Jaynes–Cummings–Hubbard model on the chain of linked squares at filling 1

Each site of the infinite chain of linked squares (rings ABAB, each joined to the next by a link between A sites) holds any number of photons a, and one two-level atom with lowering operator σ, so that n = a†a + σ†σ counts excitations. An A site (1/2 of all) has 2 ring bonds and 1 link bond, and a B site has 2 ring bonds.
H = −Σ_ring K_ij − ¼ Σ_link K_ij + Σ u_i, with K_ij = a_i†a_j + h.c. and u = 5σ†σ − 10(a†σ + σ†a).
Bound e, the lowest energy per site at mean density ⟨n⟩ = 1.

Bounds and percentage ranges are rounded outwards (lower ends down, upper ends up), and the tail's coefficients down. Gaps and other percentages come from the printed numbers.

Anderson's bound writes H as a sum of overlapping cluster Hamiltonians h, each at least its lowest level. A chemical potential handles the density: replacing u by v = u + 7n shifts e by 7. Each h conserves N = Σ n, so small N can be diagonalized (levels at or near the minimum are rounded down, to certified floors). For the tail of large N, h is bounded by a sum of one-site floors, since ±K_ij ≤ n_i + n_j, and a tangent to the lower polariton, 5/2 − √(25/4 + 100n), gives u ≥ −125/24 − (10/3)n.
A ring bond, from A to B, has h = −K₁₂ + (4/9)v₁ + ½v₂. For N = 0…5 the lowest levels are 0, −1.027, −1.5512, −1.35, −0.825, −0.094. For whole n the floor is (17/27)n − 125/54 ≥ 0.6n − 125/54 on A and (5/6)n − 125/48 ≥ 0.6n − 125/48 on B, so h ≥ 0.6N − 4.919, which is at least −1.319 from N = 6 on.
A link bond has h = −¼K₁₂ + (1/9)(v₁ + v₂). For N = 0…5 the lowest levels are 0, −0.251, −0.3833, −0.349, −0.239, −0.08. For whole n the floor is (17/108)n − 125/216 ≥ 0.15n − 125/216 on each end, so h ≥ 0.15N − 125/108, which is at least −0.2575 from N = 6 on.
So e ≥ −7 − 1.5512 + 1/4 × (−0.3833) ≥ −8.648.

For the star of bonds around an A site, let h be 0.68u + 4.8n at the centre, plus the mean of 0.49u + 3.77n − 1.18K over its 2 ring neighbours, plus 0.06u + 0.53n − 0.125K for its link neighbour. For N = 0…6 the lowest levels are 0, −0.87, −1.226, −1.3601, −1.334, −1.176, −0.945, and none is below −0.670 from there to N = 25. For whole n the floor is (737/600)n − 85/24 ≥ 0.2n − 85/24 on the centre, (287/600)n − 245/192 ≥ 0.2n − 245/192 on each of 2 tips and 0.205n − 0.3125 ≥ 0.2n − 0.3125 on one tip, so h ≥ 0.2N − 6.40625, which is at least −1.2063 from N = 26 on.
For the star of bonds around a B site, let h be 0.51u + 3.54n at the centre, plus the mean of 0.26u + 1.98n − 0.82K over its 2 ring neighbours. For N = 0…6 the lowest levels are 0, −0.67, −0.929, −1.0456, −0.981, −0.813, −0.574, and none is below −0.283 from there to N = 20. For whole n the floor is 1.02n − 2.65625 ≥ 0.144n − 2.65625 on the centre and (11/75)n − 65/96 ≥ 0.144n − 65/96 on each of 2 tips, so h ≥ 0.144N − 385/96, which is at least −0.9865 from N = 21 on.
The stars add up to H with u replaced by u + 7.31n, so e ≥ −7.31 + 1/2 × (−1.3601) + 1/2 × (−1.0456) ≥ −8.513.

Trial states bound e from above. The best Gutzwiller product of one-site states that was found has probabilities P(0), P(1), … ≈ 0.193, 0.619, 0.169, 0.018, 0.001, <0.001, … with |⟨a⟩| = 0.79 and |⟨σ⟩| = 0.40 on A, and 0.199, 0.634, 0.152, 0.014, 0.001, <0.001, … with |⟨a⟩| = 0.76 and |⟨σ⟩| = 0.39 on B. From its unrounded amplitudes, on-site energy −7.0359 and hopping −1.2718 give e ≤ −8.307. Products of clusters of 2 sites, holding 1/2 of the ring bonds, give −8.336. Matrix-product states of bond dimension 2, 4, 8 and 12 give −8.378, −8.407, −8.421 and −8.422.

In the table, a cluster's bonds first have equal weights within a class, each with its share of its ends. Then each u, n and bond gets its own weight. The chemical potential is optimized for every entry. Sectors up to the listed N (lower for a row's smaller clusters) are certified one by one, on symmetric states, which hold the lowest level by Perron–Frobenius. An asterisk means that the tail's floor is reached, so a higher N could do better. Gaps from the reweighted bounds to −8.422 are relative to T = 1.21, the size of the hopping energy in the matrix-product state.
clusters | sites | N ≤ | states in the largest sector | e ≥ (equal) | e ≥ (reweighted) | gap | seconds
bonds | 2, 2 | 18 | 72 | −8.647 | −8.647 | 19% | 0.2
pairs of adjacent bonds of one class + link bonds | 3, 3, 2 | 15 | 466 | −8.539 | −8.531 | 9.0% | 1
stars | 4, 3 | 26 | 24181 | −9.186* | −8.500* | 6.4% | 10
4-rings + link bonds | 4, 2 | 12 | 1319 | −8.486 | −8.485 | 5.2% | 0.4

For the 4-rings + link bonds, leaving the weights of n or of u unoptimized gives −8.485 or −8.485. With all weights free, also making equivalent sites agree on every P(n) up to n = 4 gives −8.484. Thus −8.484 ≤ e ≤ −8.422, and the Gutzwiller bound is too high by 9.5% to 15% of T.

With the hopping scaled by s, using reweighted 4-rings + link bonds:
s | e ≥ | Gutzwiller e ≤
1/4 | −7.848 | −7.807
1/2 | −7.975 | −7.824
3/4 | −8.195 | −8.016
5/4 | −8.818 | −8.643
3/2 | −9.176 | −9.005
2 | −9.940 | −9.776
As e is concave in s, the true hopping energy at s = 1 is at least (−9.176 + 8.422)/0.5 = −1.508 and at most (−8.422 + 8.195)/0.25 = −0.908.